A ground-state bootstrap for a spin-½ chain with XXZ and YY terms

Each site n ∈ ℤ has a spin ½, with Pauli matrices Xₙ, Yₙ, Zₙ, and

H = Σₙ [XₙXₙ₊₁Zₙ₊₂ − 1.5 YₙYₙ₊₁].

Without a trial state, bound ⟨YₙYₙ₊₂⟩ and the energy per site, e, in every translation-invariant ground state.

Bounds are rounded outwards (lower ones down, upper ones up). Widths and percentages come from the printed bounds.

A ground state is stationary and no local operator A can lower its energy, so ⟨[H, A]⟩ = 0 and ⟨A†[H, A]⟩ ≥ 0. Here

[H, Xₙ] = 2i(1.5Yₙ₋₁Zₙ + 1.5ZₙYₙ₊₁ + Xₙ₋₂Xₙ₋₁Yₙ),
[H, Yₙ] = 2i(−Xₙ₋₂Xₙ₋₁Xₙ + Xₙ₋₁ZₙZₙ₊₁ + ZₙXₙ₊₁Zₙ₊₂),
[H, Zₙ] = 2i(−1.5Yₙ₋₁Xₙ − 1.5XₙYₙ₊₁ − Xₙ₋₁YₙZₙ₊₁ − YₙXₙ₊₁Zₙ₊₂).

A semidefinite program over locally translation-invariant density matrices on three spins gives only ⟨YₙYₙ₊₂⟩ ≥ −1. Each line adds one equation, or the real part of one inequality, rescaled and with its strings translated to the origin. It was picked for its gain and brevity, from up to 12 violated ones tried at that step. Its value at the previous optimum and the program's new bound follow. Any last steps that gained almost nothing are left out.
- A = X₁Z₂ + 2Z₁X₂: ⟨15Y₁Y₂ + 12Y₁Y₃ − 7X₁X₂Z₃ + 4Z₁Z₂Z₃⟩ ≥ 0 (was −12.00), and now ⟨YₙYₙ₊₂⟩ ≥ −0.768.

Starting afresh from e ≤ 2.501:
- A = 2Z₁ + iX₁Y₂: ⟨15Y₁Y₂ − 6Y₁Y₃ − 12X₁X₂Z₃ + 4X₁Z₂X₃ − 4Z₁Z₂Z₃⟩ ≥ 6 (was −41.00), and now e ≤ 0.001.
- A = X₁Z₂ + 3Z₁X₂: ⟨5Y₁Y₂ + 3Y₁Y₃ − 2X₁X₂Z₃ + Z₁Z₂Z₃⟩ ≥ 0 (was −3.00), and now e ≤ −0.140.
- A = X₁ − iZ₁Y₂: ⟨6Y₁Y₂ − 3Y₁Y₃ − 2X₁X₂Z₃⟩ ≥ 3 (was −1.88), and now e ≤ −0.299.
The short conditions tried left ⟨YₙYₙ₊₂⟩ ≤ 1 almost or wholly unchanged.

The state may be averaged over complex conjugation and over the Pauli strings that commute with H, which settles many equations. With the remaining ones that fit the window (for single strings A within it), and the inequalities of all A on k adjacent spins, the bounds are as follows. Widths are those of e, relative to the estimate |e| ≈ 1.65444 from the trial state below.

spins | k | equations | ⟨YₙYₙ₊₂⟩ | e | width / |e| | time
3 | 2 | 0 | −0.756 to 1 | −2.501 to −0.499 | 121% | 0.08 s
4 | 2 | 0 | −0.558 to 1 | −1.764 to −0.499 | 76% | 0.09 s
5 | 3 | 2 | −0.150 to 0.976 | −1.764 to −0.945 | 50% | 0.2 s
6 | 4 | 17 | 0.110 to 0.877 | −1.764 to −1.154 | 37% | 2 s
7 | 4 | 56 | 0.215 to 0.870 | −1.686 to −1.221 | 28% | 18 s

A matrix-product state of bond dimension 32 has ⟨YₙYₙ₊₂⟩ = 0.8250 and proves e ≤ −1.65444. On seven spins:

conditions | ⟨YₙYₙ₊₂⟩
equations only | −0.644 to 0.903
equations, k = 1 | −0.644 to 0.903
equations, k = 2 | −0.437 to 0.903
equations, k = 3 | −0.076 to 0.903
equations, k = 4 | 0.215 to 0.870
e ≤ −1.65444 only | 0.609 to 0.918
equations, k = 4, e ≤ −1.65444 | 0.719 to 0.842

The interval from commutators, of width 0.655, is 2.1 times wider than the one from the trial energy, of width 0.309. On seven spins positivity alone gives e ≥ −1.686, and commutators add nothing to these digits. Without a trial state, the best bounds are 0.215 ≤ ⟨YₙYₙ₊₂⟩ ≤ 0.870 and −1.686 ≤ e ≤ −1.221. They come from the first table's row for seven spins. The programs' certificates are not printed.